One biased qubit and two modes with transverse and longitudinal coupling

With Pauli matrices X, Y, Z and untruncated oscillators a and b, in units of a's quantum,
H = 0.1X + 0.5Z + a†a + b†b + 0.5X(a + a†) + 0.8Z(b + b†).
Bound the ground energy E from below, by sums of squares and by constraints on the ground state's moments.

Bounds are rounded outwards (lower ones down, upper ones up). Gaps and percentages come from the printed numbers, unless stated otherwise.

H is real. A Ritz state with up to 10 quanta gives E ≤ −1.21131614, which is S ≈ 0.701 below the uncoupled level at −0.510. Dropping the squares A†A with A = 0.5X + a and A†A with A = 0.8Z + b leaves −0.89 + 0.1X + 0.5Z, so E ≥ −1.4000, a gap of 0.27 S.

Any other squares A†A may be dropped too, if what remains acts on the qubit alone. Letting A combine a, a†, b, b† and qubit operators of the same symmetry gives −1.2874, closing 60% of that gap. Further terms in A, the best pair first, with the runners-up in brackets:
iYa and iYa†: −1.2269, 92% closed (in their place, the pair with iYb would reach about −1.2269 and that with Xa −1.2325).
Zb and Zb†: −1.2143, 98% closed (in their place, the pair with Xa would reach about −1.2227 and that with Xb −1.2239).
Xa and Xa†: −1.2128, 99% closed (in their place, the pair with Xb would reach about −1.2140 and that with iYb −1.2140).

Pruned and rounded, such a certificate is H = R + Σ Qᵢⱼvᵢ†vⱼ, with Q positive semidefinite and given by its lower triangle:
v = (1, iY, Z, b, b†, iYa, iYa†, Zb, Zb†),
Q = [0.146; 0.021, 0.007; 0.154, 0.05, 0.825; −0.094, 0.02, 0.537, 0.708; 0.094, 0.02, 0.263, 0.093, 0.103; 0.046, −0.015, 0.319, 0.061, 0.111, 0.952; 0.046, 0.015, 0.181, 0.111, 0.061, 0, 0.048; −0.09, −0.021, −0.25, −0.096, −0.096, −0.062, −0.062, 0.095; 0.09, 0.021, 0.25, 0.096, 0.096, 0.062, 0.062, −0.093, 0.094].
Expanding reproduces H's terms with oscillators, for example:
Xa: 0.319 + 0.181 = 0.5
Zb: −0.09 + 0.09 + 0.537 + 0.263 = 0.8
a†a: 0.952 + 0.048 = 1
b†b: 0.708 + 0.103 + 0.095 + 0.094 = 1
a: −0.015 + 0.015 = 0
b: −0.094 + 0.094 − 0.25 + 0.25 = 0
iYa: 0.046 − 0.046 = 0
Xb: −0.021 + 0.021 = 0
iYb: −0.02 + 0.02 = 0
b²: 0.093 − 0.093 = 0
What remains is R = −1.223, so E ≥ −1.223. This short version closes 94% of the first gap.

Allowing every A that is linear in the oscillators is the same as minimizing ⟨H⟩ over moments of degree 2 with all ⟨A†A⟩ ≥ 0, and gives −1.2124. An eigenstate also has ⟨[H, O]⟩ = 0, which that optimum violates. Of the most violated cases, these four gain most, with shares from unrounded bounds:
[H, Zb] = −0.8 − 0.2iYb − Zb − i(Yab + Ya†b) has the mean 0.0060. Imposed alone, it closes 2.4% of what is left.
[H, Xb] = 0.8iY − Xb + iYb + 1.6i(Yb² + Yb†b) has the mean 0.0034. Imposed alone, it closes under 1% of what is left.
[H, iYb] = 0.8X + Xb − iYb − 0.2Zb − Zab − Za†b + 1.6(Xb² + Xb†b) has the mean −0.0036. Imposed alone, it closes under 1% of what is left.
[H, Za] = −0.5iY − 0.2iYa − Za − i(Ya² + Ya†a) has the mean −9.7e-4. Imposed alone, it closes under 1% of what is left.
A ground state has ⟨O†[H, O]⟩ ≥ 0 as well, since O cannot lower its energy. The cases that limit the fourth moments are
O = a²: ⟨Xa†²a + 2a†²a²⟩ ≤ 0.
O = ab: ⟨0.8Za†b†a + 0.5Xa†b†b + 2a†b†ab⟩ ≤ 0.
O = b²: ⟨1.6Zb†²b + 2b†²b²⟩ ≤ 0.

In the table O runs over the products whose commutator fits the degree, and ⟨Oᵢ†[H, Oⱼ]⟩ is a positive matrix.
constraints | moments | lower bound | gap/S | time
degree 2: squares | 32 | −1.2124 | 0.0015 | 10 ms
and [H, O] | 32 | −1.21215 | 0.0012 | 10 ms
and O†[H, O] | 32 | −1.21215 | 0.0012 | 20 ms
degree 4: squares alone | 145 | −1.2124 | 0.0015 | 60 ms
and O†[H, O] for O = a², ab, b² | 145 | −1.211393 | 1.1e-4 | 50 ms
and [H, O] | 145 | −1.211359 | 6.1e-5 | 70 ms
and O†[H, O] | 145 | −1.21131617 | 4.3e-8 | 0.1 s
Squares of degree 4 alone gain nothing, as their quartic terms cannot cancel. The solver's residuals are bounded with the ground state's ‖aᵏψ‖ ≤ 0.5ᵏ and ‖bᵏψ‖ ≤ 0.8ᵏ, which follow from taking those powers for O. Maximizing ⟨H⟩ under the last row's constraints gives E ≤ −1.2113124 with no trial state.

With ⟨H⟩ held below the Ritz bound, the sixth row encloses these moments of the equal mixture of ground states:
moment | first row's optimum (uncertified) | proved
⟨X⟩ | −0.096 | [−0.0962, −0.0959]
⟨Z⟩ | −0.949 | [−0.9533, −0.9530]
⟨Xa⟩ | −0.148 | [−0.1451, −0.1449]
⟨Zb⟩ | −0.746 | [−0.7465, −0.7463]
⟨a²⟩ | 0.074 | [0.0724, 0.0726]
⟨a†a⟩ | 0.029 | [0.0275, 0.0277]
⟨b†b⟩ | 0.585 | [0.5864, 0.5867]